Interstitial ordering on the ABC-stacked triangular lattice, with a hard core, V₂ and V₄

The infinite ABC-stacked triangular lattice consists of the integer points (x, y, z) with x − y ≡ z mod 3, with metric R² = x² + xy + y² + 4z². Each site has an occupation n = 0 or 1, and H = Σ V nᵢnⱼ, counting each pair once, with couplings labelled by symmetry class. No two particles may form a pair of class 1. The particles model guest atoms in the galleries of a layered oxide, ignoring any lower symmetry of the host.

class | R² | example | pairs per site
1 | 3 | (0,0,0) to (1,1,0) | 3
2 | 5 | (0,0,0) to (1,0,1) | 3
4 | 9 | (0,0,0) to (3,0,0) | 3

Bound the least energy per site E₀ at each filling θ from 0 to close packing, for (V₂, V₄) = (10, 11), (6, −1) and (12, −5).

With spatial averages θ = ⟨n⟩ and P = ⟨nᵢnⱼ⟩, the energy per site is E = 3V₂P₂ + 3V₄P₄. An inequality that holds in every state of a small cluster can be averaged over all the cluster's symmetry images. That makes it a linear constraint on these moments in any configuration, periodic or not. Below, a, b, c, … are the values on a cluster's sites, in order, and brackets give the classes of their pairs. Coexisting domains of two structures attain the chord between their points (θ, E). Kanamori's method proves a chord to be E₀ by writing E minus the chord as a sum of nonnegative terms.

For (10, 11), E = 30P₂ + 33P₄. A search of periodic cells suggests these structures, with moments (θ, P₂, P₄):
I: the empty lattice; (0, 0, 0); E = 0
II: particles only at (0,0,0), with periods (2,0,−1), (2,−2,1), (0,2,1) (4-site cell); (1/4, 0, 0); E = 0
III: particles only where y ≡ 0 mod 3 (3-site cell); (1/3, 1/9, 1/3); E = 43/3

Chord I–II is exact, as E = 30P₂ + 33P₄ ≥ 0.
On the rhombus a (2,−1,0), b (0,0,0), c (3,0,0), d (1,1,0) [ab, ac, ad, bd, cd excluded; bc in class 4], the integer N = a+b+c+d has ⟨N⟩ = 4θ and ⟨N²⟩ = 4θ + 2P₄, so (N−1)(N−2) ≥ 0 gives L₁ = 1 − 4θ + P₄ ≥ 0.
On the tetrahedron a (2,−1,0), b (0,0,0), c (1,1,0), d (1,0,1) [ab, ac, bc excluded; ad, bd, cd in 2], N = a+b+c+d has ⟨N⟩ = 4θ and ⟨N²⟩ = 4θ + 6P₂, so (N−1)(N−2) ≥ 0 gives L₂ = 1 − 4θ + 3P₂ ≥ 0.
Chord II–III is exact, as E − (172θ − 43) = 33L₁ + 10L₂ ≥ 0.
On (0,0,0), (3,0,0) [in class 4], L₃ = ⟨b(1−a)⟩ = θ − P₄ ≥ 0.
Also 1/3 − θ = (1/3)L₁ + (1/3)L₃, so III is close-packed.

So at chemical potential μ the ground state has θ = 1/4 for 0 < μ < 172. A linear program at fixed θ also bounds E₀, starting from the range that the one-site moment leaves each term alone (Fréchet's inequalities). The table gives its bound at the θ of II and III as larger clusters are admitted, and the worst gap there, relative to |E| = 43/3 of III.

θ | 1/4 | 1/3 | gap
each term alone (Fréchet) | 0 | 0 | 100%
plus L on ≤ 4 sites | 0 | 43/3 | 0

For (6, −1), E = 18P₂ − 3P₄. The candidates are:
I: θ = 0, E = 0
IV: particles only where 2x + z ≡ 0 mod 6 (6-site cell); (1/6, 0, 1/6); E = −1/2
V: particles only where y + 2z ≡ 0 mod 4 (4-site cell); (1/4, 0, 1/12); E = −1/4
III: θ = 1/3, E = 1

Chord I–IV is exact, as E + 3θ = 3L₃ + 18P₂ ≥ 0.
On a (0,0,0), b (1,1,0), c (−1,2,0), d (0,3,0), e (1,0,1), f (−1,1,1), g (0,2,1), add these lines, whose means follow the arrows:
  2a − (b + c + e + f + g) → −3θ
  3dg + ae + af + be + bg + cf + cg → 9P₂
  −3ad → −3P₄
  bf + ce − 2ag → 0, in a further class 3, with R² = 8
Over 24 allowed states the least sum is −1, so L₄ = 1 − 3θ + 9P₂ − 3P₄ ≥ 0.
Chord IV–V is exact, as E − (3θ − 1) = L₄ + 9P₂ ≥ 0.
Chord V–III is exact, as E − (15θ − 4) = 3L₂ + L₄ ≥ 0.
So θ = 1/6 for −3 < μ < 3 and θ = 1/4 for 3 < μ < 15.

For (12, −5), E = 36P₂ − 15P₄. The candidates are:
I: θ = 0, E = 0
IV: θ = 1/6, E = −5/2
III: θ = 1/3, E = −1

Chord I–IV is exact, as E + 15θ = 15L₃ + 36P₂ ≥ 0.
Chord IV–III is exact, as E − (9θ − 4) = 3L₃ + 4L₄ ≥ 0.
So θ = 1/6 for −15 < μ < 9.

The searches whose results were kept took 0.09 s, with candidate clusters and inequalities already listed.